The lowest band of an electron near a hard edge in a stepped magnetic field

H = −∂²/∂x² + (−i∂/∂y − A(x))² + V(x) acts in the continuum half-plane, with ψ = 0 at x = 0. The field B = A′ is 0.5 for 0 < x < 1.5 and 1 for x > 1.5, and A(0) = 0. V is −0.5 for 0 < x < 1.5, and otherwise 0. Enclose E, the bottom of the spectrum.

Bounds are rounded outwards (lower ones down, upper ones up), and the least values of G and the parabolas' minima are rounded down. Gaps come from the printed numbers.

Here A = ½x and x − 0.75 in turn. For ψ = e^(iky)f(x), the potential for f is (A − k)² + V, with lowest level E(k). The commutator of the two velocities gives H ≥ B + V ≥ 0. Keeping some kinetic energy, H ≥ −0.51∂²/∂x² + 0.7B + V, a potential with steps −0.15 and 0.7 whose spectrum starts above 0.632.

From above, take f = 4x − x² on 0 < x < 4, and 0 elsewhere.
x | ∫f² | ∫f′² | ∫Af² | ∫A²f²
0 to 1.5 | 1503/160 | 21/2 | 6399/1280 | 51759/17920
1.5 to 4 | 2375/96 | 65/6 | 7625/192 | 763375/10752
The best k is ⟨A⟩ ≈ 1.309944, with energy 0.6250 + 2.1647 − 1.7160 − 0.1376 (the last from V), so E ≤ 0.937.

At k = 1, for any continuous F, expanding ∫(f′ + Ff)² ≥ 0 bounds E(k) by the least of G = F′ − F² + (A − 1)² + V.
x | F | G | least
0 to 0.25 | −2 + 3.92x | 0.42 + 14.68x − 15.1164x² | 0.420
0.25 to 0.5 | −1.32 + 1.2x | −0.0424 + 2.168x − 1.19x² | 0.425
0.5 to 0.75 | −1.16 + 0.88x | 0.0344 + 1.0416x − 0.5244x² | 0.424
0.75 to 1 | −1.07 + 0.76x | 0.1151 + 0.6264x − 0.3276x² | 0.400
1 to 1.25 | −1.11 + 0.8x | 0.0679 + 0.776x − 0.39x² | 0.428
1.25 to 1.5 | −1.16 + 0.84x | −0.0056 + 0.9488x − 0.4556x² | 0.392
1.5 to 1.75 | −0.56 + 0.44x | 3.1889 − 3.0072x + 0.8064x² | 0.395
1.75 to 2 | −0.63 + 0.48x | 3.1456 − 2.8952x + 0.7696x² | 0.422
2 to 2.25 | −0.55 + 0.44x | 3.2 − 3.016x + 0.8064x² | 0.393
2.25 to 2.5 | −0.37 + 0.36x | 3.2856 − 3.2336x + 0.8704x² | 0.416
2.5 to 2.75 | 0.23 + 0.12x | 3.1296 − 3.5552x + 0.9856x² | 0.401
2.75 to 3 | 1.33 − 0.28x | 1.0136 − 2.7552x + 0.9216x² | 0.406
above 3 | −2.51 + x | −2.2376 + 1.52x | 2.322
So E(1) ≥ 0.392, against an uncertified estimate of 0.799. That is weaker than the commutator bound.

Outside −2.5 ≤ k ≤ 3.25, |A − k| ≥ 2.5 for 0 ≤ x ≤ 1.5. Any zero of A − k then has 2.5 magnetic lengths of uniform field on each side. Cut out with Neumann ends, that oscillator starts above 0.98|B|, and the potential is higher everywhere else, so E(k) ≥ 0.98. In between, E(k) − k² is a minimum of functions linear in k, so it's concave and lies above its chords. Fine step potentials bound E(k) at each node:
k | E(k) ≥ | parabola below E back to the last node (rounded) | its minimum
−2.5 | 10.626 | – | –
0.3 | 1.118 | k² − 1.1957k + 1.3867 | 1.118 at 0.3
0.9 | 0.808 | k² − 1.7167k + 1.5430 | 0.806 at 0.86
1 | 0.799 | k² − 1.9900k + 1.7890 | 0.798 at 1.00
1.08 | 0.798 | k² − 2.0925k + 1.8915 | 0.796 at 1.046
1.2 | 0.806 | k² − 2.2133k + 2.0220 | 0.797 at 1.11
1.5 | 0.859 | k² − 2.5233k + 2.3940 | 0.802 at 1.26
2.1 | 0.966 | k² − 3.4217k + 3.7415 | 0.814 at 1.71
2.7 | 0.996 | k² − 4.7500k + 6.5310 | 0.890 at 2.38
3.25 | 0.999 | k² − 5.94455k + 9.75627 | 0.921 at 2.97
The weakest stretch, 1 to 1.08, gives E ≥ 0.796.

Finite elements at k = 1.05 give E ≤ 0.798305. Adding nodes where the bound is weakest, with each E(k) bounded to five places:
nodes | weakest k | lower | gap/max abs(B) | seconds
2 | 1.21 | −3.2 | 4.0 | 0.5
4 | 1.47 | 0.57 | 0.23 | 0.8
7 | 1.19 | 0.763 | 0.035 | 1
11 | 1.11 | 0.79799 | 3.2e-4 | 2
14 | 1.03 | 0.798241 | 6.4e-5 | 2
With 14 nodes, the parabolas stay above the unrounded upper bound outside [1, 1.08], so any minimizing k lies there.

At k = 1.05, ⟨x⟩ ≈ 1.72, ⟨(A − k)²⟩ ≈ 0.315 and E″ ≈ 0.85, and the regions hold 0.3968 and 0.6032 of the state (uncertified). The band dips at least 0.201 below the bulk Landau level 1.